A renormalized lower bound for a spin-½ chain with XZ, YY and ZX terms

Each site n ∈ ℤ has a spin ½, with Pauli matrices Xₙ, Yₙ, Zₙ, and

H = Σₙ [−XₙZₙ₊₁ + 0.25 YₙYₙ₊₁ − 2 ZₙXₙ₊₁].

Bound the ground-state energy per site, e, by consistent marginals that a matrix-product tensor compresses.

Bounds are rounded outwards (lower ones down, upper ones up). Gaps come from the printed numbers.

Take the matrix-product state with A(↑) = [[8, −2], [2, −3]] and A(↓) = [[3, 4], [−4, −1]]. On the entries 11, 12, 22 of a symmetric M, its transfer map M → ΣAMAᵀ is [[73, −8, 20], [4, −47, 2], [20, −4, 10]], with leading eigenvalue 78.50. Contracting with the left and right fixed points [[0.775, −0.028], [−0.028, 0.225]] and [[0.775, 0.028], [0.028, 0.225]] (shown rounded) gives ⟨XₙZₙ₊₁⟩ = 0.62263, ⟨YₙYₙ₊₁⟩ = 0.34501 and ⟨ZₙXₙ₊₁⟩ = 0.62263, so e ≤ −1.7816. Bond dimension χ = 48 gives e ≤ −1.8129. The best product state found has −1.5000, which puts the correlation energy at about 0.3129. Gaps to −1.8129, in brackets below, are fractions of that.

Minimizing the energy over density matrices of a window whose left and right marginals agree gives e ≥ −2.75001 on 2 sites (299%), −2.00001 on 3 (60%), −2.00001 on 4 (60%), −1.893 on 5 (26%), −1.893 on 6 (26%) and −1.858 on 7 (14%), the last in 4 s.

Beyond six sites, keep only ω = (1⊗W⊗1)ρ(1⊗W⊗1)ᵀ, of side 4χ², where W sends the inner spins to the product of their matrices: ↑↑ → [[60, −10], [10, 5]], ↑↓ → [[32, 34], [18, 11]], ↓↑ → [[32, −18], [−34, 11]], ↓↓ → [[−7, 8], [−8, −15]], and so on. If R and L multiply in one more spin's matrix on the right and on the left, the next length's ω′ ⪰ 0 has tr_right ω′ = (1⊗R)ω(1⊗R)ᵀ and tr_left ω′ = (L⊗1)ω(L⊗1)ᵀ. The true state meets all these conditions whatever the tensor, so each entry below is a lower bound on e. A column ends when it stalls, closes the gap or reaches a preset length.

sites | side of ρ | the tensor above | a χ = 3 tensor with energy −1.8039 | a χ = 4 tensor with energy −1.8087
8 | 256 | −1.858 (14%), 0.3 s | −1.858 (14%), 0.8 s | −1.858 (14%), 4 s
12 | 4096 | −1.847 (11%), 0.5 s | −1.834 (6.7%), 2 s | −1.833 (6.4%), 17 s
16 | 65536 | −1.845 (10%), 0.7 s | −1.827 (4.5%), 3 s | −1.825 (3.9%), 30 s
24 | 2²⁴ | −1.844 (9.9%), 1 s | −1.824 (3.5%), 5 s | −1.8206 (2.5%), 60 s
32 | 2³² | −1.844 (9.9%), 1 s | −1.824 (3.5%), 8 s | not run

Compression leaves a gap of 0.0077 at best in this table, 5.9 times smaller than the 0.0451 of seven full sites. A random χ = 2 tensor gives −1.857 (14%) on 12 sites. Altogether −1.8206 ≤ e ≤ −1.8129. The lower bound comes from the table's entry for 24 sites and χ = 4, and the upper from the state with χ = 48, by separate certificates that are not printed.

uncertified mean | optimum on 24 sites, χ = 4 | a trial state of large χ
XₙZₙ₊₁ | 0.6376 | 0.6349
YₙYₙ₊₁ | 0.3737 | 0.3697
ZₙXₙ₊₁ | 0.6382 | 0.6352